Contact forces on a line: energy bounds for AAAAABB with masses 1 : 1

Particles on a continuous line, at zero total momentum, have H = Σpᵢ²/2mᵢ − Σgᵢⱼ δ(xᵢ − xⱼ), with ħ = 1, masses m_A = 1 and m_B = 1, and couplings g_AA = 2, g_AB = 3 and g_BB = 2. Like particles are bosons. Bound the bottom E of the spectrum of AAAAABB, and test its stability.

Bounds given as decimals are rounded outwards (lower ones down, upper ones up), and decimal values of ε down. Percentages come from the printed numbers.

Pairs. If the kinetic energy is shared out as Σaᵢⱼpᵢⱼ², with pᵢⱼ conjugate to xᵢ − xⱼ, each attractive pair contributes at least −g²/4a. With μ the reduced mass, the naive a = 1/(12μ) drops the pairs' overall motion, and Hall and Post's a = (mᵢ + mⱼ)/(2μΣm) does not. Their optimized version also mixes spectators' momenta into each pᵢⱼ (particles are numbered alphabetically). Percentages are gaps to the best upper bound, relative to its size.
The attractive pairs AA, AB and BB get a = (1/6, 1/6, 1/6) and E ≥ 10 × (−6) + 10 × (−27/2) − 6 = −201 (132%), or a = (2/7, 2/7, 2/7) and E ≥ 10 × (−7/2) + 10 × (−63/8) − 7/2 = −469/4 (35%). With p₁₂ = (p₁ − p₂)/2, p₁₆ = (p₁ − p₆)/2 − (1/19)(p₂ + p₃ + p₄ + p₅) − (1/38)p₇ and p₆₇ = (p₆ − p₇)/2, the shares can be a = (0.23407, 0.33955, 0.23810), rounded down, and E ≥ −113.19 (31%).

Orderings. Cut space into the orderings of the particles, and split each contact's g into shares y and y′ for the two orderings that meet there. In one ordering, give the particles numbers u that step up by y from left to right. Completing the squares |∂ᵢΨ + 2mᵢuᵢΨ|², with Σmu shifted to 0, absorbs those shares and leaves the energy ε = −2[Σmu² − (Σmu)²/Σm], so E ≥ min ε. One choice is y = g/2. Another is Barta's, 2mᵢuᵢ = −∂ᵢ ln ψ for ψ = exp(−Σκᵢⱼ|xᵢ − xⱼ|) with κ = μg, and then ε is ψ's local energy. Mirror images are counted together.
Here κ = 1 (AA), 3/2 (AB) and 1 (BB).
ordering | ε for y = g/2 | 2mu from ψ | its ε
AAAAABB | −467/7 | −7, −5, −3, −1, 1, 13/2, 17/2 | −399/4
AAAABAB | −619/7 | −7, −5, −3, −1, 7/2, 4, 17/2 | −369/4
AAAABBA | −531/7 | −7, −5, −3, −1, 7/2, 11/2, 7 | −351/4
AAABAAB | −633/7 | −7, −5, −3, 1/2, 2, 4, 17/2 | −351/4
AAABABA | −727/7 | −7, −5, −3, 1/2, 2, 11/2, 7 | −333/4
AAABBAA | −563/7 | −7, −5, −3, 1/2, 5/2, 5, 7 | −327/4
AABAAAB | −615/7 | −7, −5, −5/2, 0, 2, 4, 17/2 | −345/4
AABAABA | −705/7 | −7, −5, −5/2, 0, 2, 11/2, 7 | −327/4
AABABAA | −109 | −7, −5, −5/2, 0, 5/2, 5, 7 | −321/4
ABAAAAB | −565/7 | −7, −11/2, −2, 0, 2, 4, 17/2 | −351/4
ABAAABA | −93 | −7, −11/2, −2, 0, 2, 11/2, 7 | −333/4
BAAAAAB | −69 | −17/2, −4, −2, 0, 2, 4, 17/2 | −369/4
Halving is limited by AABABAA, where u = (0, 1, 5/2, 4, 11/2, 7, 8) and E ≥ −2[333/2 − 28²/7] = −109 (26%). Barta's choice is limited by AAAAABB, and gives E ≥ −399/4 (15%).

Best shares. Maximizing min ε, with y + y′ ≥ g at each contact, is a convex problem, whose solution is rounded here. The last column compares its multipliers with the orderings' probabilities in the best one-term trial state shown below, each rounded so that they add up to 1.
ordering | y | ε | probability
AAAAABB | 1, 1, 1, 1, 2.293, 1 | −86.64 | 0.082 / 0.068
AAAABAB | 1, 1, 1, 1.92, 0.707, 1.849 | −86.64 | 0.089 / 0.081
AAAABBA | 1, 1, 1, 2.032, 1, 1.151 | −86.63 | 0.097 / 0.098
AAABAAB | 1, 1, 1.572, 1.08, 1, 1.921 | −86.61 | 0.093 / 0.089
AAABABA | 1, 1, 1.661, 0.968, 1.548, 1.079 | −86.64 | 0.102 / 0.109
AAABBAA | 1, 1, 1.747, 1, 1.452, 1 | −86.63 | 0.104 / 0.113
AABAAAB | 1, 1.24, 1.428, 1, 1, 1.975 | −86.65 | 0.094 / 0.092
AABAABA | 1, 1.312, 1.339, 1, 1.623, 1.025 | −86.64 | 0.104 / 0.112
AABABAA | 1, 1.377, 1.253, 1.253, 1.377, 1 | −86.66 | 0.053 / 0.058
ABAAAAB | 0.919, 1.76, 1, 1, 1, 2.023 | −86.63 | 0.091 / 0.089
ABAAABA | 0.977, 1.688, 1, 1, 1.688, 0.977 | −86.64 | 0.051 / 0.054
BAAAAAB | 2.081, 1, 1, 1, 1, 2.081 | −86.62 | 0.040 / 0.037
So E ≥ −86.66, and with six decimals in y, E ≥ −86.631 (0.084%, 0.1 s).

Upper bounds. The state exp(−Σ c × gap between neighbours) is continuous if each rate c depends only on the two groups that the gap separates, and an ordering then has weight Π1/c, as does its mirror image.
Barta's ψ has c = 7 (A|AAAABB), 17/2 (B|AAAAAB), 12 (AA|AAABB), 25/2 (AB|AAAAB), 15 (BB|AAAAA), 15 (AAA|AABB), 29/2 (AAB|AAAB) and 16 (ABB|AAAA), and the weighted mean of its ε gives E ≤ −86.42. A sum of six such terms gives −86.558 (9.5 s).

Result. The same method bounds the fragments, whose energies are the break-up thresholds. For the whole cluster, −86.631 ≤ E ≤ −86.558. The thresholds obey E(AAAABB) ≥ −56.647, E(AAAAAB) ≥ −48.277, E(AAABB) + E(AA) ≥ −35.072 and E(AAAAB) + E(AB) ≥ −31.472, and the rest are no lower than the last, so AAAAABB is stable by at least 29.